A moment hierarchy for spins 7/2 on a pentakis dodecahedron

All 32 sites have spin s = 7/2. H = Σ J Sᵢ·Sⱼ over 90 bonds:
J = 1 on the path 1–2–…–32, 1–4, 1–5, 1–16, 1–17, 2–4, 2–10, 2–15, 2–16, 3–7, 3–9, 3–10, 4–6, 4–7, 5–17, 5–18, 5–19, 6–19, 6–20, 7–9, 7–20, 8–12, 8–20, 8–22, 9–11, 9–12, 10–14, 10–15, 11–13, 11–14, 12–22, 12–23, 13–23, 13–31, 13–32, 14–29, 14–31, 15–29, 16–28, 16–29, 17–27, 17–28, 18–25, 18–27, 19–21, 19–25, 20–22, 21–24, 21–25, 22–24, 23–32, 24–26, 24–32, 25–27, 26–30, 26–32, 27–30, 28–30, 29–31, 30–32
It has 7.9×10²⁸ states and 120 site symmetries. Enclose its ground-state energy E₀.

Bounds are rounded outwards (lower ones down, upper ones up). Gaps and percentages come from the printed bounds.

Luttinger–Tisza. As a matrix, J + diag(μ) ⪰ 0 for μ = 2.77 on {1,3,6,8,11,15,18,21,23,26,28,31} and 2.43 on {2,4,5,7,9,10,12,13,14,16,17,19,20,22,24,25,27,29,30,32}. Then H + ½Σ μSᵢ² is a sum of squares, and E₀ ≥ −½Σ μ s(s+1) = −½(12×2.77×15.75 + 20×2.43×15.75) ≥ −644.49. With s² instead, unentangled states have ⟨H⟩ ≥ −501.27.

Or split H into solvable pieces and their symmetry images, and add up the minima. S(A) sums the spins on the sites A:
  0.25 S(1,2,4)² ≥ 0.25×(1/2)×(3/2) = 0.1875 [60 images]
Pairs in several pieces get their full J: 2×0.5 = 1 on 1–2, 2–4 (and pairs equivalent by symmetry). Subtract the squares' s(s+1) terms, 45×15.75 = 708.75. So E₀ ≥ 60×0.1875 − 708.75 = −697.5.

Matrix-product states of spin 0 keeping 10, 30, 100 and 300 multiplets (500 s) certify E₀ ≤ −463.13, −496.38, −515.91 and −525.91. From below, minimize ⟨H⟩ over moments that obey ⟨O†O⟩ ≥ 0 for O in a growing span of operators, and two commutator conditions that any ground state meets. Quadratics are Sᵢ·Sⱼ, Sᵢ×Sⱼ and the symmetric traceless tensors SᵢᵃSⱼᵇ (also with i = j). Gaps are relative to the best trial energy, −525.91:
  the identity and the 32 spins, which is Luttinger–Tisza with the best μ (12 moments, <0.1 s): E₀ ≥ −643.46, gap 22%
  + quadratics on the 90 bonds (178 moments, 0.3 s): E₀ ≥ −559.86, gap 6.5%
  + quadratics on 240 pairs within distance 2 (727 moments, 2 s): E₀ ≥ −555.56, gap 5.6%
  + quadratics on all 496 pairs (1221 moments, 15 s): E₀ ≥ −552.38, gap 5.0%
  + ⟨[H, Sᵢ·Sⱼ×Sₖ]⟩ = 0 (1221 moments, 14 s): E₀ ≥ −551.97, gap 5.0%
  + ⟨[O†, [H, O]]⟩ ≥ 0 (1221 moments, 37 s): E₀ ≥ −550.17, gap 4.6%
So −17.193 ≤ E₀/32 ≤ −16.434. Entanglement gains at least −501.27 + 525.91 = 24.64, and the enclosure's width, 24.26, is 98.5% of that.

The quadratics gain 91.08 in reaching −552.38. That bound falls to −564.65 (13% of the gain lost) without Sᵢ·Sⱼ, falls to −632.18 (88% of the gain lost) without Sᵢ×Sⱼ and falls to −553.22 (under 1% of the gain lost) without the tensors.

Uncertified mean ⟨Sᵢ·Sⱼ⟩ in the last relaxation (trial state in brackets), for 396 of the 496 pairs:
  distance 1: −7.38 (−7.73) on 60 pairs like 1–2, −3.57 (−2.06) on 30 pairs like 2–4
  distance 2: 10.35 (10.46) on 30 pairs like 1–3, −3.67 (−4.53) on 60 pairs like 1–7, 6.18 (6.20) on 60 pairs like 2–5
  distance 3: 10.64 (10.65) on 30 pairs like 1–8, −8.01 (−8.14) on 60 pairs like 1–9
  distance 4: −5.16 (−5.75) on 60 pairs like 1–12
  distance 5: 9.19 (9.47) on 6 pairs like 1–23
The pieces' gap of 33% arises as the trial state's unrounded correlations give 0.25 S(1,2,4)² ≈ 3.0 against 0.1875.

With ⟨H⟩ at most the trial energy, quadratics and commutators certify that in any ground state ⟨Sᵢ·Sⱼ⟩, averaged over the 30 pairs like 2–4, is in [−7.46, 1.54], which leaves its sign open. Likewise S(S+1) ≤ 264.9, so the total spin is at most 15.